A lower bound worked in full for silylketene (H₃SiCHCO) with Si–H2 and Si–H3 at 1.8 Å, (4e, 4o)

The model geometry is Cs, with these bond lengths in Å: C1–O 1.16; C1–C2 1.32; Si–C2 1.87; C2–H1 1.08; Si–H2, Si–H3 1.49; Si–H4 1.49. Angles: O–C1–C2 180°, C1–C2–Si 120°, H1–C2–Si 121°, H4–Si–C2 109°, H2–Si–C2 111°. Dihedrals: H2–Si–C2–C1 −120°, C1–C2–Si–H4 0°, H1–C2–Si–H4 180°. From there Si–H2 and Si–H3 are set to 1.8 Å, the pieces moving rigidly. H is the Coulomb Hamiltonian of 4 electrons in the 4 natural orbitals of a ¹A′ CASSCF/6-31G solution, with 17 inner orbitals (14 a′, 3 a″) kept full.

Orbitals (Cs labels; main atomic weights):
1 (a′): σ(Si–H2, Si–H3); H2/H3 1s 48%, Si 3p 30%
2 (a″): σ(Si–H2, Si–H3); H2/H3 1s 59%, Si 3p 39%
3 (a′): σ*(Si–H2, Si–H3); H2/H3 1s 51%, Si 3s 25%
4 (a″): σ*(Si–H2, Si–H3); Si 3p 54%, H2/H3 1s 40%

With E_pq = Σ_σ a†_pσ a_qσ, and leaving out the constant energy of the nuclei and inner orbitals, H = Σ h_pq E_pq + ½ Σ (pq|rs)(E_pq E_rs − δ_qr E_ps). The integrals below, rounded to whole millihartrees (mEh), define this finite model, whose lower bounds say nothing about the continuum. Those not related to them by permutation symmetry are zero.
h₁₁ = −1485, h₂₂ = −1379, h₃₃ = −1085, h₄₄ = −933, h₁₃ = −32, h₂₄ = 39
(11|11) = 382, (22|22) = 363, (33|33) = 413, (44|44) = 381, (11|22) = 358, (11|33) = 387, (11|44) = 347, (22|33) = 369, (22|44) = 355, (33|44) = 367
(12|12) = 125, (13|13) = 86, (14|14) = 45, (23|23) = 84, (24|24) = 81, (34|34) = 110
(11|13) = 9, (11|24) = −25, (12|14) = −46, (12|23) = −81, (12|34) = 110, (13|22) = −29, (13|24) = 67, (13|33) = −10, (13|44) = −12, (14|23) = 59, (14|34) = −51, (22|24) = −36, (23|34) = −83, (24|33) = −46, (24|44) = −7

Enclose its lowest singlet energy E by a trial state and a certificate short enough to check.

Energy bounds are rounded outwards (lower ones down, upper ones up), and floors on eigenvalues and the certificate's constant are rounded down. Gaps come from the printed energies.

The determinant Φ with occupations |2200⟩ has E₀ = 2h₁₁ + 2h₂₂ + (11|11) + (22|22) + 4(11|22) − 2(12|12) = −3801. These orthogonal functions have its spin:
E₃₂²Φ/2, with coupling to Φ (23|23) = 84, lies −2h₂₂ + 2h₃₃ − (22|22) + (33|33) − 4(11|22) + 4(11|33) + 2(12|12) − 2(13|13) = 832 above it
E₃₁E₄₂Φ, with squared norm 4 and coupling to Φ 4(13|24) − 2(14|23) = 150
E₃₁²Φ/2, with coupling to Φ (13|13) = 86
E₄₂²Φ/2, with coupling to Φ (24|24) = 81
E₄₁²Φ/2, with coupling to Φ (14|14) = 45
On Φ and these, H − E₀ has the lower triangle [0; 84, 832; 150, −338, 4348; 86, 125, 48, 957; 81, 110, 48, 0, 1026; 45, 0, −338, 110, 125, 1179]. The coefficients 1, −0.1, −0.04, −0.07, −0.06, −0.04 give E ≤ −3801 − 27.6143/1.0265 ≤ −3827.90. Full CI, which is numerically exact, gives E ≤ −3844.360, so the correlation energy E₀ − E is 43.360 mEh.

On 4 electrons, H is a sum over pairs of K = (h + h′)/3 + v, where h and h′ act on the pair's two electrons and v is their repulsion. A singlet has on average 3 singlet and 3 triplet pairs. Each costs at least K's lowest eigenvalue for its spin (the D condition). The normalized pair 11 has 2×(−1485)/3 + 382 = −608.0, and 12 has (−1485 − 1379)/3 + 358 ± 125. Here are K's blocks, as rounded lower triangles, each with a floor on its eigenvalues that was proved by exact elimination.
Singlet 11, 13, 22, 24, 33, 44: [−608.0; −2.4, −383.7; 125.0, −114.6, −556.3; −65.1, 169.0, −32.5, −334.7; 86.0, −29.2, 84.0, −117.4, −310.3; 45.0, −72.1, 81.0, 8.5, 110.0, −241.0] ≥ −737.4
Singlet 12, 14, 23, 34: [−471.7; −58.0, −414.0; −120.7, 177.0, −368.3; 126.0, −73.7, −116.0, −195.7] ≥ −588.9
Triplet 12, 14, 23, 34: [−721.7; 34.0, −504.0; −41.3, 43.0, −536.3; 8.0, 28.3, −50.0, −415.7] ≥ −738.6
Triplet 13, 24: [−555.7; 51.0, −496.7] ≥ −585.2
So E ≥ −3×737.4 − 3×738.6 = −4428.0, a gap of 1346% of the correlation energy.

Holes give the Q condition. The full shell has the Fock elements F₁₁ = −1485 + 382 + 2×358 − 125 + 2×387 − 86 + 2×347 − 45 = 825, F₂₂ = −1379 + 363 + 2×358 − 125 + 2×369 − 84 + 2×355 − 81 = 858, F₃₃ = −1085 + 413 + 2×387 − 86 + 2×369 − 84 + 2×367 − 110 = 1294, F₄₄ = −933 + 381 + 2×347 − 45 + 2×355 − 81 + 2×367 − 110 = 1350, F₁₃ = 17 and F₂₄ = −17, and the energy tr(h + F) = −555. Its 4 holes have −F for h and the same repulsion, and form 3 singlet and 3 triplet pairs.
Singlet 11, 13, 22, 24, 33, 44: [−168.0; 4.7, −233.3; 125.0, −114.6, −209.0; −65.1, 169.0, −42.9, −300.0; 86.0, −22.2, 84.0, −117.4, −449.7; 45.0, −72.1, 81.0, −1.9, 110.0, −519.0] ≥ −634.7
Singlet 12, 14, 23, 34: [−78.0; −65.3, −333.0; −115.7, 177.0, −264.3; 126.0, −68.7, −123.3, −404.3] ≥ −497.1
Triplet 12, 14, 23, 34: [−328.0; 26.7, −423.0; −46.3, 43.0, −432.3; 8.0, 33.3, −42.7, −624.3] ≥ −641.8
Triplet 13, 24: [−405.3; 51.0, −462.0] ≥ −492.1
So E ≥ −555 − 3×634.7 − 3×641.8 = −4384.5, a gap of 1246%.

Subtracting squares first does better. Let γ_pq = ⟨E_pq⟩ and Γ_pq,rs = Σ_στ ⟨a†_pσ a†_qτ a_sτ a_rσ⟩ = Γ_qp,sr = Γ_rs,pq in a real state, so that ⟨H⟩ = Σ h_pq γ_pq + ½ Σ (pr|qs) Γ_pq,rs. ‖B‖² is ⟨B†B⟩ summed over any spin components, P†_pq = a†_p↑a†_q↓ + a†_q↑a†_p↓ (one term if p = q), T†_pq creates a normalized triplet pair, and σ_pq = a†_p σ a_q with Pauli's matrices.
s₁ = ‖P†₁₂ − 0.56P†₂₃ − 0.32P†₁₄ + 0.17P†₃₄‖² = 2.8898 − 1.1024γ₁₁ − 1.3136γ₂₂ − 0.3425γ₃₃ − 0.1313γ₄₄ + 1.2288γ₁₃ + 0.8304γ₂₄ + Γ₁₂,₁₂ + Γ₁₂,₂₁ + 0.1024Γ₁₄,₁₄ + 0.1024Γ₁₄,₄₁ + 0.3136Γ₂₃,₂₃ + 0.3136Γ₂₃,₃₂ + 0.0289Γ₃₄,₃₄ + 0.0289Γ₃₄,₄₃ − 0.64Γ₁₂,₁₄ − 1.12Γ₁₂,₂₃ − 1.12Γ₁₂,₃₂ + 0.34Γ₁₂,₃₄ − 0.64Γ₁₂,₄₁ + 0.34Γ₁₂,₄₃ + 0.3584Γ₁₄,₂₃ + 0.3584Γ₁₄,₃₂ − 0.1088Γ₁₄,₃₄ − 0.1088Γ₁₄,₄₃ − 0.1904Γ₂₃,₃₄ − 0.1904Γ₂₃,₄₃
s₂ = ‖P†₂₂ + 0.9P†₁₁ + 0.2P†₃₃ + 0.15P†₄₄‖² = 1.8725 − 0.81γ₁₁ − γ₂₂ − 0.04γ₃₃ − 0.0225γ₄₄ + 0.405Γ₁₁,₁₁ + 0.5Γ₂₂,₂₂ + 0.02Γ₃₃,₃₃ + 0.01125Γ₄₄,₄₄ + 0.9Γ₁₁,₂₂ + 0.18Γ₁₁,₃₃ + 0.135Γ₁₁,₄₄ + 0.2Γ₂₂,₃₃ + 0.15Γ₂₂,₄₄ + 0.03Γ₃₃,₄₄
s₃ = ‖P†₁₃ + 0.76P†₂₄ − 0.65P†₂₂‖² = 3.5777 − γ₁₁ − 1.0001γ₂₂ − γ₃₃ − 0.5776γ₄₄ + 0.988γ₂₄ + Γ₁₃,₁₃ + Γ₁₃,₃₁ + 0.21125Γ₂₂,₂₂ + 0.5776Γ₂₄,₂₄ + 0.5776Γ₂₄,₄₂ − 1.3Γ₁₃,₂₂ + 1.52Γ₁₃,₂₄ + 1.52Γ₁₃,₄₂ − 0.988Γ₂₂,₂₄
s₄ = ‖P†₂₂ − 0.93P†₁₃ + 0.85P†₁₁ + 0.22P†₃₃‖² = 3.5007 − 1.5874γ₁₁ − γ₂₂ − 0.9133γ₃₃ + 1.9902γ₁₃ + 0.36125Γ₁₁,₁₁ + 0.8649Γ₁₃,₁₃ + 0.8649Γ₁₃,₃₁ + 0.5Γ₂₂,₂₂ + 0.0242Γ₃₃,₃₃ − 1.581Γ₁₁,₁₃ + 0.85Γ₁₁,₂₂ + 0.187Γ₁₁,₃₃ − 1.86Γ₁₃,₂₂ − 0.4092Γ₁₃,₃₃ + 0.22Γ₂₂,₃₃
s₅ = ‖T†₁₃ + 0.65T†₂₄‖² = 4.2675 − 1.5γ₁₁ − 0.63375γ₂₂ − 1.5γ₃₃ − 0.63375γ₄₄ + 0.5Γ₁₃,₁₃ − 0.5Γ₁₃,₃₁ + 0.21125Γ₂₄,₂₄ − 0.21125Γ₂₄,₄₂ + 0.65Γ₁₃,₂₄ − 0.65Γ₁₃,₄₂
s₆ = ‖P†₁₁ − 0.45P†₂₄ + 0.11P†₃₃‖² = 1.4171 − γ₁₁ − 0.2025γ₂₂ − 0.0121γ₃₃ − 0.2025γ₄₄ + 0.5Γ₁₁,₁₁ + 0.2025Γ₂₄,₂₄ + 0.2025Γ₂₄,₄₂ + 0.00605Γ₃₃,₃₃ − 0.9Γ₁₁,₂₄ + 0.11Γ₁₁,₃₃ − 0.099Γ₂₄,₃₃
s₇ = ‖σ₂₄ + 0.53σ₂₂ − 0.11σ₄₂ − 0.07σ₃₁‖² = 0.0147γ₁₁ + 0.879γ₂₂ + 3γ₄₄ + 3.18γ₂₄ − 0.0098Γ₁₃,₁₃ − 0.0049Γ₁₃,₃₁ − 0.8427Γ₂₂,₂₂ − 2.0242Γ₂₄,₂₄ − 1.0121Γ₂₄,₄₂ + 0.1484Γ₁₂,₂₃ + 0.0742Γ₁₂,₃₂ + 0.14Γ₁₂,₃₄ + 0.28Γ₁₂,₄₃ − 0.0308Γ₁₄,₂₃ − 0.0154Γ₁₄,₃₂ − 2.8302Γ₂₂,₂₄ + 0.66Γ₂₂,₄₄
s₈ = ‖E₂₄ + 0.82E₁₃ + 0.17E₃₁ + 0.17E₄₂‖² = 0.0289γ₁₁ + 0.0289γ₂₂ + 0.6724γ₃₃ + γ₄₄ + 0.7013Γ₁₃,₃₁ + 1.0289Γ₂₄,₄₂ + 0.2788Γ₁₁,₃₃ + 0.6188Γ₁₂,₃₄ + 1.6978Γ₁₄,₃₂ + 0.34Γ₂₂,₄₄
s₉ = ‖E₂₃ + 0.82E₁₄ + 0.16E₃₂ + 0.11E₄₁‖² = 0.0121γ₁₁ + 0.0256γ₂₂ + γ₃₃ + 0.6724γ₄₄ + 0.6845Γ₁₄,₄₁ + 1.0256Γ₂₃,₃₂ + 0.1804Γ₁₁,₄₄ + 0.4824Γ₁₂,₄₃ + 1.6752Γ₁₃,₄₂ + 0.32Γ₂₂,₃₃
s₁₀ = ‖P†₁₄ + 0.28P†₁₂ − 0.06P†₂₃ + 0.02P†₃₄‖² = 2.1648 − 1.0784γ₁₁ − 0.082γ₂₂ − 0.004γ₃₃ − 1.0004γ₄₄ − 0.0064γ₁₃ − 0.5576γ₂₄ + 0.0784Γ₁₂,₁₂ + 0.0784Γ₁₂,₂₁ + Γ₁₄,₁₄ + Γ₁₄,₄₁ + 0.0036Γ₂₃,₂₃ + 0.0036Γ₂₃,₃₂ + 0.0004Γ₃₄,₃₄ + 0.0004Γ₃₄,₄₃ + 0.56Γ₁₂,₁₄ − 0.0336Γ₁₂,₂₃ − 0.0336Γ₁₂,₃₂ + 0.0112Γ₁₂,₃₄ + 0.56Γ₁₂,₄₁ + 0.0112Γ₁₂,₄₃ − 0.12Γ₁₄,₂₃ − 0.12Γ₁₄,₃₂ + 0.04Γ₁₄,₃₄ + 0.04Γ₁₄,₄₃ − 0.0024Γ₂₃,₃₄ − 0.0024Γ₂₃,₄₃

In ⟨H⟩ − 132.8s₁ − 92s₂ − 44.6s₃ − 44s₄ − 108.6s₅ − 78.9s₆ − 17s₇ − 88s₈ − 78s₉ − 10s₁₀, these coefficients change:
constant: −2.8898×132.8 − 1.8725×92 − 3.5777×44.6 − 3.5007×44 − 4.2675×108.6 − 1.4171×78.9 − 2.1648×10 ≥ −1466.54
γ₁₁: −1485 + 1.1024×132.8 + 0.81×92 + 44.6 + 1.5874×44 + 1.5×108.6 + 78.9 − 0.0147×17 − 0.0289×88 − 0.0121×78 + 1.0784×10 ≈ −900.79
γ₂₂: −1379 + 1.3136×132.8 + 92 + 1.0001×44.6 + 44 + 0.63375×108.6 + 0.2025×78.9 − 0.879×17 − 0.0289×88 − 0.0256×78 + 0.082×10 ≈ −957.81
γ₃₃: −1085 + 0.3425×132.8 + 0.04×92 + 44.6 + 0.9133×44 + 1.5×108.6 + 0.0121×78.9 − 0.6724×88 − 78 + 0.004×10 ≈ −924.33
γ₄₄: −933 + 0.1313×132.8 + 0.0225×92 + 0.5776×44.6 + 0.63375×108.6 + 0.2025×78.9 − 3×17 − 88 − 0.6724×78 + 1.0004×10 ≈ −984.37
γ₁₃: −64 − 1.2288×132.8 − 1.9902×44 + 0.0064×10 ≈ −314.69
γ₂₄: 78 − 0.8304×132.8 − 0.988×44.6 − 3.18×17 + 0.5576×10 ≈ −124.83
Γ₁₁,₁₁: 191 − 0.405×92 − 0.36125×44 − 0.5×78.9 ≈ 98.4
Γ₁₂,₁₂: 358 − 132.8 − 0.0784×10 ≈ 224.42
Γ₁₂,₂₁: 125 − 132.8 − 0.0784×10 ≈ −8.58
Γ₁₃,₁₃: 387 − 44.6 − 0.8649×44 − 0.5×108.6 + 0.0098×17 ≈ 250.21
Γ₁₃,₃₁: 86 − 44.6 − 0.8649×44 + 0.5×108.6 + 0.0049×17 − 0.7013×88 ≈ −3.99
Γ₁₄,₁₄: 347 − 0.1024×132.8 − 10 ≈ 323.4
Γ₁₄,₄₁: 45 − 0.1024×132.8 − 0.6845×78 − 10 ≈ −31.99
Γ₂₂,₂₂: 181.5 − 0.5×92 − 0.21125×44.6 − 0.5×44 + 0.8427×17 ≈ 118.4
Γ₂₃,₂₃: 369 − 0.3136×132.8 − 0.0036×10 ≈ 327.32
Γ₂₃,₃₂: 84 − 0.3136×132.8 − 1.0256×78 − 0.0036×10 ≈ −37.68
Γ₂₄,₂₄: 355 − 0.5776×44.6 − 0.21125×108.6 − 0.2025×78.9 + 2.0242×17 ≈ 324.73
Γ₂₄,₄₂: 81 − 0.5776×44.6 + 0.21125×108.6 − 0.2025×78.9 + 1.0121×17 − 1.0289×88 ≈ −11.13
Γ₃₃,₃₃: 206.5 − 0.02×92 − 0.0242×44 − 0.00605×78.9 ≈ 203.12
Γ₃₄,₃₄: 367 − 0.0289×132.8 − 0.0004×10 ≈ 363.16
Γ₃₄,₄₃: 110 − 0.0289×132.8 − 0.0004×10 ≈ 106.16
Γ₄₄,₄₄: 190.5 − 0.01125×92 ≈ 189.47
Γ₁₁,₁₃: 18 + 1.581×44 ≈ 87.56
Γ₁₁,₂₂: 125 − 0.9×92 − 0.85×44 = 4.8
Γ₁₁,₂₄: −92 + 0.9×78.9 = −20.99
Γ₁₁,₃₃: 86 − 0.18×92 − 0.187×44 − 0.11×78.9 − 0.2788×88 ≈ 28
Γ₁₁,₄₄: 45 − 0.135×92 − 0.1804×78 ≈ 18.51
Γ₁₂,₁₄: −50 + 0.64×132.8 − 0.56×10 ≈ 29.39
Γ₁₂,₂₃: −162 + 1.12×132.8 − 0.1484×17 + 0.0336×10 ≈ −15.45
Γ₁₂,₃₂: −58 + 1.12×132.8 − 0.0742×17 + 0.0336×10 ≈ 89.81
Γ₁₂,₃₄: 134 − 0.34×132.8 − 0.14×17 − 0.6188×88 − 0.0112×10 ≈ 31.9
Γ₁₂,₄₁: −92 + 0.64×132.8 − 0.56×10 ≈ −12.61
Γ₁₂,₄₃: 118 − 0.34×132.8 − 0.28×17 − 0.4824×78 − 0.0112×10 ≈ 30.35
Γ₁₃,₂₂: −162 + 1.3×44.6 + 1.86×44 = −22.18
Γ₁₃,₂₄: 220 − 1.52×44.6 − 0.65×108.6 ≈ 81.62
Γ₁₃,₃₃: −20 + 0.4092×44 ≈ −2
Γ₁₃,₄₂: 118 − 1.52×44.6 + 0.65×108.6 − 1.6752×78 ≈ −9.87
Γ₁₄,₂₃: 220 − 0.3584×132.8 + 0.0308×17 + 0.12×10 ≈ 174.13
Γ₁₄,₃₂: 134 − 0.3584×132.8 + 0.0154×17 − 1.6978×88 + 0.12×10 ≈ −61.54
Γ₁₄,₃₄: −24 + 0.1088×132.8 − 0.04×10 ≈ −9.95
Γ₁₄,₄₃: −102 + 0.1088×132.8 − 0.04×10 ≈ −87.95
Γ₂₂,₂₄: −72 + 0.988×44.6 + 2.8302×17 ≈ 20.18
Γ₂₂,₃₃: 84 − 0.2×92 − 0.22×44 − 0.32×78 = 30.96
Γ₂₂,₄₄: 81 − 0.15×92 − 0.66×17 − 0.34×88 = 26.06
Γ₂₃,₃₄: −166 + 0.1904×132.8 + 0.0024×10 ≈ −140.69
Γ₂₃,₄₃: −92 + 0.1904×132.8 + 0.0024×10 ≈ −66.69
Γ₂₄,₃₃: −166 + 0.099×78.9 ≈ −158.19
Γ₃₃,₄₄: 110 − 0.03×92 = 107.24
Sharing each, unrounded, among its equal moments gives new integrals, and a new K.
Singlet 11, 13, 22, 24, 33, 44: [−403.74; −12.26, −362.15; 4.80, −15.68, −401.73; −14.84, 35.88, −15.15, −333.80; 28.00, −75.58, 30.96, −111.86, −209.98; 18.51, −72.12, 26.06, −39.32, 107.24, −277.32] ≥ −407.87
Singlet 12, 14, 23, 34: [−403.70; −12.41, −336.98; −15.27, 56.29, −337.74; 31.13, −101.40, −124.50, −166.92] ≥ −407.84
Triplet 12, 14, 23, 34: [−386.53; 0.20, −273.00; −0.18, 117.83, −262.38; 0.78, −13.45, −16.20, −379.23] ≥ −386.65
Triplet 13, 24: [−354.17; 45.74, −311.53] ≥ −383.33
So E ≥ −1466.54 − 3×407.87 − 3×386.65 = −3850.10, a gap of 13%, and with the short trial state −3850.10 ≤ E ≤ −3827.90.

What each square buys, with the weights optimized afresh each time:
square | E ≥ with those up to it | E ≥ with all but it
s₁ | −4126 | −4131
s₂ | −3956.5 | −3930.9
s₃ | −3925.3 | −3858.8
s₄ | −3893.6 | −3883.4
s₅ | −3884.4 | −3875.3
s₆ | −3873.1 | −3877.1
s₇ | −3869.4 | −3866.2
s₈ | −3862.0 | −3869.3
s₉ | −3850.9 | −3861.9
s₁₀ | −3849.8 | −3850.9

A semidefinite program over all squares of aa, a†a† and a†a (DQG) certifies −3844.788 (a gap of 0.99%, in 0.02 s). Adding T1 and T2′, the sums of two squares of cubic operators whose three-electron terms cancel, gives −3844.361 (exact but for rounding).